Certified correlations of the spin-(½, ½, ½, 5/2) Heisenberg chain with bond pattern J, J, J′, J′

Each cell n ∈ ℤ has spins aₙ, bₙ, cₙ and dₙ of lengths ½, ½, ½ and 5/2 (ħ = 1), and

H = Σₙ [aₙ·bₙ + bₙ·cₙ − 0.5 (cₙ·dₙ + dₙ·aₙ₊₁)].

Bound the mean of O = cₙ·aₙ₊₁, averaged over n, in every ground state, and then other correlations.

Bounds, including those on probabilities, are rounded outwards (lower ones down, upper ones up). Widths and probabilities come from the printed bounds.

The spectrum of O runs from −0.75 to 0.25. A matrix-product state of bond dimension χ = 16 has energy at most U = −2.02296 per cell. A ground state of H is a trial state for H + tΣₙO, so if that operator's energy is at least L(t), then t⟨O⟩ ≥ L(t) − U.

For t = 0.25, that operator is the sum of the translates of

K = a₂·b₂ + b₂·c₂ − 0.05 c₁·d₁ − 0.45 c₂·d₂ − 0.5 d₁·a₂ + 0.25 c₁·a₂.

The lowest sectors of K begin at −1.910 for total spin 4, −1.973 for 5 and −1.9771 for 6. So ⟨O⟩ ≥ (−1.978 + 2.02296)/0.25 ≥ 0.179.

For t = −0.25, take

K = a₂·b₂ + b₂·c₂ + 0.04 c₁·d₁ − 0.54 c₂·d₂ − 0.5 d₁·a₂ − 0.25 c₁·a₂.

The lowest sectors of K begin at −1.997 for total spin 4, −2.0757 for 5 and −2.0760 for 6. So ⟨O⟩ ≤ (−2.076 + 2.02296)/(−0.25) ≤ 0.213.

Averaged over translations, any state's density matrix on the consecutive sites a₁, b₁, c₁, d₁, a₂, b₂, c₂, d₂, a₃ (written a₁…a₃) has equal marginals on its first and last five spins. Minimizing the energy over all such matrices, at round values of t picked with hindsight from the optimization below, gives:

t | L(t) | ⟨O⟩
−0.2 | −2.06351 | ≤ 0.2028
−0.1 | −2.04315 | ≤ 0.2019
−0.05 | −2.03309 | ≤ 0.2026
0.05 | −2.01324 | ≥ 0.1944
0.1 | −2.00345 | ≥ 0.1951
0.2 | −1.98419 | ≥ 0.1938

With t optimized for each side (in places only coarsely), and shown rounded, the interval closes as follows. Each row rests on separate certificates, which are not printed. Widths are fractions of the operator's spectral range.

best cluster tried of each length, by L(0) | L(0) | best t found (lower, upper) | ⟨O⟩ | width | time
c₁…d₂ | −2.0248 | 0.23, −0.29 | 0.184 to 0.212 | 2.8% | 0.5 s
b₁…d₂ | −2.0241 | 0.20, −0.25 | 0.192 to 0.212 | 2.0% | 0.9 s
b₁…a₃ | −2.02340 | 0.14, −0.17 | 0.193 to 0.205 | 1.2% | 4 s
a₁…a₃ | −2.02312 | 0.085, −0.10 | 0.1951 to 0.2019 | 0.68% | 18 s

Without any U, a₁…a₃ allows −0.75 to 0.25; with U = −1.74999 (χ = 1), −0.045 to 0.25; with U = −2.0215 (χ = 2), 0.187 to 0.209.

The same method bounds other means. The last two columns, from the density matrix that gives L(0) and from the trial state, are uncertified.

operator | spectral range | proved on a₁…a₃ | width | at L(0) | trial state
aₙ·bₙ | 1 | −0.453 to −0.435 | 1.8% | −0.444 | −0.444
cₙ·dₙ | 3 | 1.125 to 1.144 | 0.63% | 1.135 | 1.134
aₙ·cₙ | 1 | 0.24969 to 0.25 | 0.031% | 0.24994 | 0.24981
bₙ·dₙ | 3 | −1.096 to −1.051 | 1.5% | −1.074 | −1.073
cₙ·aₙ₊₁ | 1 | 0.1951 to 0.2019 | 0.68% | 0.1985 | 0.1979
aₙ·dₙ | 3 | 1.122 to 1.145 | 0.77% | 1.133 | 1.132
bₙ·aₙ₊₁ | 1 | −0.183 to −0.166 | 1.7% | −0.174 | −0.172
aₙ·aₙ₊₁ | 1 | 0.1910 to 0.2009 | 0.99% | 0.1961 | 0.1946
bₙ·bₙ₊₁ | 1 | 0.132 to 0.158 | 2.6% | 0.143 | 0.141

These averages over n have consequences. The spins aₙ and bₙ are entangled for at least some n, as −0.435 < −0.25, the limit for separable states, and form a singlet with mean probability 68.5 to 70.3%. The spins cₙ and dₙ add up to 2 with mean probability 3.5 to 4.2%.